Confining the equilibrium size of ¹Ag in two electrons on four charges 1/3 (R × 3R/2 rectangle)

Two electrons move in the continuum around fixed point charges: X(1), X(2), X(3) and X(4) go round a rectangle, whose side X(1)–X(2) is R and whose side X(2)–X(3) is 3R/2. In atomic units Ĥ = h₁ + h₂ + 1/r₁₂ + C/R, with h = −∇²/2 − (1/3)/r_X(1) − (1/3)/r_X(2) − (1/3)/r_X(3) − (1/3)/r_X(4). Here C/R is the centres' exact repulsion, so C is 2·(1/9)/1 + 2·(1/9)/1.5 + 2·(1/9)/1.803 ≈ 0.494. The point group is D2h, with X(1) at (−0.75, −0.50, 0)R, X(2) at (−0.75, 0.50, 0)R, X(3) at (0.75, 0.50, 0)R and X(4) at (0.75, −0.50, 0)R. E(R) is the lowest level in ¹Ag (totally symmetric). Where is its minimum, with the shape held fixed?

Bounds are rounded outwards (lower ones down, upper ones up), C is rounded down in the bound for small R, and each chord's constant term comes from its rounded slope. Gaps and percentages come from the printed numbers, and the gaps are rounded up.

At each size, h is replaced by certified lower bounds on its levels, and 1/r₁₂ by the smaller (Q r₁₂ Q)⁻¹ on a set Q of orbital pairs. That is Bazley's lower bound on E, and it also gives a ρ below the next level. A normalized ψ of K correlated Gaussians gives the upper bound λ, with residual r = (Ĥ − λ)ψ. For a shift c that makes Ĥ + c positive, (Ĥ − E)(Ĥ − ρ)/(Ĥ + c) ≥ 0. This weighted form of Temple's inequality puts E within the gap μ(ρ + c)/(ρ − λ) of λ, for a certified μ ≥ ⟨r|(Ĥ + c)⁻¹|r⟩, rounded up far enough to cover the rounding of λ. An uncertified scan with a small basis locates the well and guides the choice of sizes. At R = 1.69, where ρ = −0.212 and c = 1.048:

K | λ | weighted gap
8 | −0.2880 | 0.00145·0.836/0.0760 ≤ 0.0160
16 | −0.28851 | 0.000220·0.836/0.07651 ≤ 0.00241
32 | −0.288589 | 3.00×10⁻⁵·0.836/0.076589 ≤ 0.000328
64 | −0.2885996 | 3.24×10⁻⁶·0.836/0.0765996 ≤ 0.0000354
128 | −0.28860058 | 3.48×10⁻⁷·0.836/0.07660058 ≤ 0.00000380
256 | −0.288600685 | 4.92×10⁻⁸·0.836/0.076600685 ≤ 0.000000537

The well's lowest upper bound is U = −0.288600685, at R = 1.69. Other sizes, each with its own c, can do with fewer Gaussians where they lie well above that:

R | Bazley | ρ | K | λ | weighted gap | best lower bound L | seconds
0.45 | 0.1511 | 0.295 | 8 | 0.1639 | 0.00185·1.929/0.1311 ≤ 0.0273 | 0.1511 | 13
1 | −0.2508 | −0.141 | 16 | −0.24149 | 0.000182·1.316/0.10049 ≤ 0.00239 | −0.24388 | 13
1.45 | −0.2921 | −0.202 | 32 | −0.285341 | 2.42×10⁻⁵·1.068/0.083341 ≤ 0.000311 | −0.285652 | 20
1.63 | −0.2940 | −0.210 | 128 | −0.28842819 | 3.82×10⁻⁷·0.848/0.07842819 ≤ 0.00000414 | −0.28843233 | 57
1.675 | −0.2940 | −0.212 | 256 | −0.288589498 | 4.89×10⁻⁸·0.834/0.076589498 ≤ 0.000000533 | −0.288590031 | 160
1.686 | −0.2940 | −0.212 | 256 | −0.288599670 | 5.47×10⁻⁸·0.836/0.076599670 ≤ 0.000000597 | −0.288600267 | 160
1.69 | −0.2939 | −0.212 | 256 | −0.288600685 | 4.92×10⁻⁸·0.836/0.076600685 ≤ 0.000000537 | −0.288601222 | 160
1.696 | −0.2938 | −0.212 | 256 | −0.288599569 | 4.92×10⁻⁸·0.837/0.076599569 ≤ 0.000000538 | −0.288600107 | 150
1.708 | −0.2938 | −0.212 | 256 | −0.288588048 | 6.27×10⁻⁸·0.819/0.076588048 ≤ 0.000000671 | −0.288588719 | 150
1.755 | −0.2935 | −0.213 | 128 | −0.28843069 | 4.29×10⁻⁷·0.806/0.07543069 ≤ 0.00000459 | −0.28843528 | 51
1.95 | −0.2907 | −0.215 | 64 | −0.2862645 | 3.58×10⁻⁶·0.752/0.0712645 ≤ 0.0000378 | −0.2863023 | 20
2.9 | −0.2649 | −0.212 | 8 | −0.2620 | 0.00134·0.578/0.0500 ≤ 0.0155 | −0.2649 | 12
6 | −0.2017 | −0.165 | 8 | −0.20077 | 0.00113·0.343/0.03577 ≤ 0.01084 | −0.2017 | 14
13 | −0.1495 | −0.133 | 8 | −0.14887 | 0.000651·0.34/0.01587 ≤ 0.01395 | −0.1495 | 10

Scaling lengths by R turns R²Ĥ into a kinetic energy plus R times a fixed potential, so R²E is concave and lies above its chords. Between sizes a and b, R²(E − U) is therefore at least its own chord less |U|(R − a)(b − R). Give each size with L > U the reach w = R√((L − U)/|U|), rounded down. By Cauchy–Schwarz, E stays above U between two sizes whose reaches add up to more than the step between them:

R | L − U | w | w + next w, against the step
0.45 | 0.439700685 | 0.555 | 0.948 > 0.55
1 | 0.044720685 | 0.393 | 0.539 > 0.45
1.45 | 0.002948685 | 0.146 | 0.1853 > 0.18
1.63 | 0.000168355 | 0.0393 | 0.0494 > 0.045
1.675 | 0.000010654 | 0.0101 | 0.01212 > 0.011
1.686 | 0.000000418 | 0.00202 | —
1.69 | −0.000000537 | no reach | —
1.696 | 0.000000578 | 0.0024 | 0.0133 > 0.012
1.708 | 0.000011966 | 0.0109 | 0.0529 > 0.047
1.755 | 0.000165405 | 0.042 | 0.216 > 0.195
1.95 | 0.002298385 | 0.174 | 1.005 > 0.95
2.9 | 0.023700685 | 0.831 | 4.121 > 3.1
6 | 0.086900685 | 3.29 | 12.31 > 7
13 | 0.139100685 | 9.02 | —

For small R, uniting the centres and dropping the electrons' repulsion (1s², charge 4/3) gives E ≥ −16/9 + 0.4936/R, which is at least −0.14 up to R = 0.3. Its reach there is 0.215, and 0.77 > 0.15 joins it to R = 0.45. For large R, the lowest level of h is above −0.1184 at R = 13 and never falls on stretching (Lieb and Simon), so from there on E ≥ −0.2368 > U. Over all R, then, E is lowest between R = 1.686 and 1.696 (±0.30%). The chords there, rounded down to R²E ≥ 0.823469959 − 0.974996396R and 0.826297004 − 0.976669204R, keep E above −0.28860130 and −0.28860166, so that minimum is in [−0.28860166, −0.288600685]. The minimum is between 0.177489573 and 0.17749055 below separated centres with one 1s electron on a charge 1/3 and one 1s electron on another charge 1/3 (−1/18 − 1/18 = −1/9), a depth known to ±0.00028%. Other ways of breaking up, or of changing shape, may lie lower. Bazley's bounds alone first exceed U at R = 1 and 2.9, going outwards.